Casimir inequalities for a spin-½ Heisenberg strip with two sites, one triangle and two squares per cell

Each cell n ∈ ℤ has spins aₙ and bₙ of length ½ (ħ = 1), and

H = Σₙ [aₙ·aₙ₊₁ + aₙ·bₙ₊₁ + bₙ·aₙ₊₂ + aₙ·aₙ₊₂].

Bound the ground-state energy per cell, e, in exact rationals by adding angular momenta.

Bounds and percentage ranges are rounded outwards (lower ends down, upper ends up), but a fraction's decimal after ≈ is rounded to the nearest. The gap and percentages come from the printed bounds.

Averaged over n, let x = ⟨aₙ·aₙ₊₁⟩, y = ⟨aₙ·bₙ₊₁ + bₙ·aₙ₊₂⟩/2 and z = ⟨aₙ·aₙ₊₂⟩, so that e = x + 2y + z. A block here is two groups of spins, with one coupling inside each and one between them. The pairs in a group of total length A add up to [A(A + 1) − Σs(s + 1)]/2, and groups of lengths A ≥ B have a scalar product in [−B(A + 1), AB]. A block's lowest level, averaged over its images under the lattice's symmetries, is a linear inequality on the means, and a linear program combines these.

Single bonds give x ≥ −3/4, y ≥ −3/4 and z ≥ −3/4, so e ≥ −3/4 − 3/2 − 3/4 = −3.

Blocks of three spins:
- (a₁ + a₂ + a₃)² ≥ 3/4 (spin ½ or more) puts its three pairs' sum at or above (3/4 − 3×3/4)/2, so 2x + z ≥ −3/4 (the last optimum had −9/4).
- b₂·(a₁ + a₄) ≥ −½×(1 + 1), so y ≥ −1/2 (was −3/4).
- a₃·(a₁ + b₁) ≥ −½×(1 + 1), so y + z ≥ −1 (was −3/2).
Then e = (1/2)(2x + z) + (3/2)y + (1/2)(y + z) ≥ −3/8 − 3/4 − 1/2 = −13/8 = −1.625. An optimal point is x = −1/8, y = −1/2, z = −1/2.

Blocks of four spins:
- a₃·(a₁ + b₁ + b₄) ≥ −½×(3/2 + 1), so 2y + z ≥ −5/4 (was −3/2).
Then e = (1/2)(2x + z) + y + (1/2)(2y + z) ≥ −3/8 − 1/2 − 5/8 = −3/2 = −1.5. An optimal point is x = −1/4, y = −1/2, z = −1/4. Such blocks of five or six gain nothing in x, y and z alone.

Bring in the uncoupled p = ⟨aₙ·bₙ + bₙ·aₙ₊₁⟩/2, which must cancel in the end:
- With a₂ + b₂ + a₃ of length ½ or 3/2, (a₁ + a₄)·(a₂ + b₂ + a₃) + a₂·b₂ + a₂·a₃ + b₂·a₃ is at least −1 − 3/4 = −7/4 or −5/2 + 3/4 = −7/4, so 3x + 2y + 2z + 2p ≥ −7/4.
- With a₁ + a₂ of length 0 or 1, −2 b₁·(a₁ + a₂) + a₁·a₂ is at least 0 − 3/4 = −3/4 or −1 + 1/4 = −3/4, so x − 4p ≥ −3/4.
Then e = (2/7)(3x + 2y + 2z + 2p) + (1/7)(x − 4p) + (4/7)y + (3/7)(2y + z) ≥ −1/2 − 3/28 − 2/7 − 15/28 = −10/7 ≈ −1.4286. An optimal point is x = −5/28, y = −1/2, z = −1/4, p = 1/7.

Bring in the uncoupled q = ⟨aₙ·bₙ₊₂ + bₙ·aₙ₊₃⟩/2, r = ⟨bₙ·bₙ₊₃⟩ and t = ⟨aₙ·bₙ₊₃ + bₙ·aₙ₊₄⟩/2, which must cancel in the end:
- With b₁ + a₃ + b₄ and a₂ + a₄ of lengths (½, 0), (½, 1), (3/2, 0) or (3/2, 1), −6 (a₂ + a₄)·(b₁ + a₃ + b₄) + 4 (b₁·a₃ + b₁·b₄ + a₃·b₄) + 3 a₂·a₄ is at least 0 − 3 − 9/4 = −21/4, −3 − 3 + 3/4 = −21/4, 0 + 3 − 9/4 = 3/4 or −9 + 3 + 3/4 = −21/4, so −12x + 8y + 3z − 12p − 12q + 4r ≥ −21/4.
- With a₁ + b₁ + a₂ + b₄ of length 0, 1 or 2, 4 a₃·(a₁ + b₁ + a₂ + b₄) + a₁·b₁ + a₁·a₂ + a₁·b₄ + b₁·a₂ + b₁·b₄ + a₂·b₄ is at least 0 − 3/2 = −3/2, −4 − 1/2 = −9/2 or −6 + 3/2 = −9/2, so 5x + 8y + 4z + 2p + q + r + t ≥ −9/2.
- With a₁ + a₂ + b₄ of length ½ or 3/2, −3 b₁·(a₁ + a₂ + b₄) + a₁·a₂ + a₁·b₄ + a₂·b₄ is at least −3/4 − 3/4 = −3/2 or −9/4 + 3/4 = −3/2, so x − 6p + q − 3r + t ≥ −3/2.
- With a₁ + b₁ + b₄ of length ½ or 3/2, 3 a₃·(a₁ + b₁ + b₄) + a₁·b₁ + a₁·b₄ + b₁·b₄ is at least −9/4 − 3/4 = −3 or −15/4 + 3/4 = −3, so 6y + 3z + p + r + t ≥ −3.
- With a₁ + a₃ of length 0 or 1, −2 b₃·(a₁ + a₃) + a₁·a₃ is at least 0 − 3/4 = −3/4 or −1 + 1/4 = −3/4, so z − 2p − 2q ≥ −3/4.
- With a₁ + b₁ of length 0 or 1, −2 b₄·(a₁ + b₁) + a₁·b₁ is at least 0 − 3/4 = −3/4 or −1 + 1/4 = −3/4, so p − 2r − 2t ≥ −3/4.
Then e = (7/402)(−12x + 8y + 3z − 12p − 12q + 4r) + (91/402)(5x + 8y + 4z + 2p + q + r + t) + (4/67)(x − 4p) + (7/402)(x − 6p + q − 3r + t) + (5/603)(6y + 3z + p + r + t) + (7/402)(z − 2p − 2q) + (76/603)(p − 2r − 2t) ≥ −49/536 − 273/268 − 3/67 − 7/268 − 5/201 − 7/536 − 19/201 = −88/67 ≈ −1.3134. An optimal point is x = −29/268, y = −127/268, z = −69/268, p = 43/268, q = 23/268, r = 65/268, t = 57/268.

All two-group blocks of up to six among nine consecutive spins (ordered a₁, b₁, a₂, …), with 12 unknowns, give e ≥ −1.3102 from 9 inequalities, a separate certificate that is not printed. The uncoupled p, q, r and t were picked with hindsight, by trying subsets of the means in this program's certificate.

From above, take products of blocks in which two groups at full length are coupled to their least total spin. The projection theorem gives the moments, and a bond between blocks has their product. Periods of 1, 2, 3 and 4 cells were searched.
- Single spins, repeated every three cells: point a₁, b₁, a₂ up and b₂, a₃, b₃ down. Then x = (1/4 − 2×1/4)/3 = −1/12, y = −1/4 and z = (−2×1/4 + 1/4)/3 = −1/12, so e ≤ −2/3 ≈ −0.6667.
- Pairs, repeated every cell: couple a₁ with b₂ to a singlet, so that ⟨a₁·b₂⟩ = −3/4. Then x = 0, y = (−3/4 + 0)/2 = −3/8 and z = 0, so e ≤ −3/4 = −0.75.
- Up to four spins: nothing lower was found.

Numerically, weighted clusters of 13 spins certify e ≥ −1.181 (2 s for the best cluster tried), and a matrix-product state of bond dimension 32 certifies e ≤ −1.094 (1 s). The gap between the rational bounds −1.3102 (from all two-group blocks) and −3/4 is 0.560, about 51% of |e| ≈ 1.094. By the numerical bounds, the rational lower bound's own error is 23 to 39% of that gap.

The matrix-product state has x = −0.135, y = −0.398, z = −0.163, p = 0.118, q = 0.078, r = 0.196 and t = 0.106 (uncertified). Its excess over −88/67, which includes its own error, is the sum of each inequality's slack times its multiplier:

inequality | slack | multiplier | product
−12x + 8y + 3z − 12p − 12q + 4r ≥ −21/4 | 1.629 | 7/402 | 0.028
5x + 8y + 4z + 2p + q + r + t ≥ −9/2 | 0.605 | 91/402 | 0.137
x − 4p ≥ −3/4 | 0.143 | 4/67 | 0.009
x − 6p + q − 3r + t ≥ −3/2 | 0.253 | 7/402 | 0.004
6y + 3z + p + r + t ≥ −3 | 0.543 | 5/603 | 0.005
z − 2p − 2q ≥ −3/4 | 0.195 | 7/402 | 0.003
p − 2r − 2t ≥ −3/4 | 0.264 | 76/603 | 0.033

These products, from the rounded means, add up to 0.219.

With coupling J on the z bonds, e = x + 2y + Jz. Keep to coupled pairs. Other blocks then matter too:
- a₃·(b₁ + a₂ + b₄) ≥ −½×(3/2 + 1), so x + 2y ≥ −5/4.
- a₃·(a₁ + b₁ + b₄ + a₅) ≥ −½×(2 + 1), so y + z ≥ −3/4.
- a₃·(a₁ + a₅) ≥ −½×(1 + 1), so z ≥ −1/2.

J | optimal x, y, z | e ≥
0 to 5/2 | −1/4, −1/2, −1/4 | −5/4 − (1/4)J
5/2 to 4 | −1/8, −1/4, −1/2 | −5/8 − (1/2)J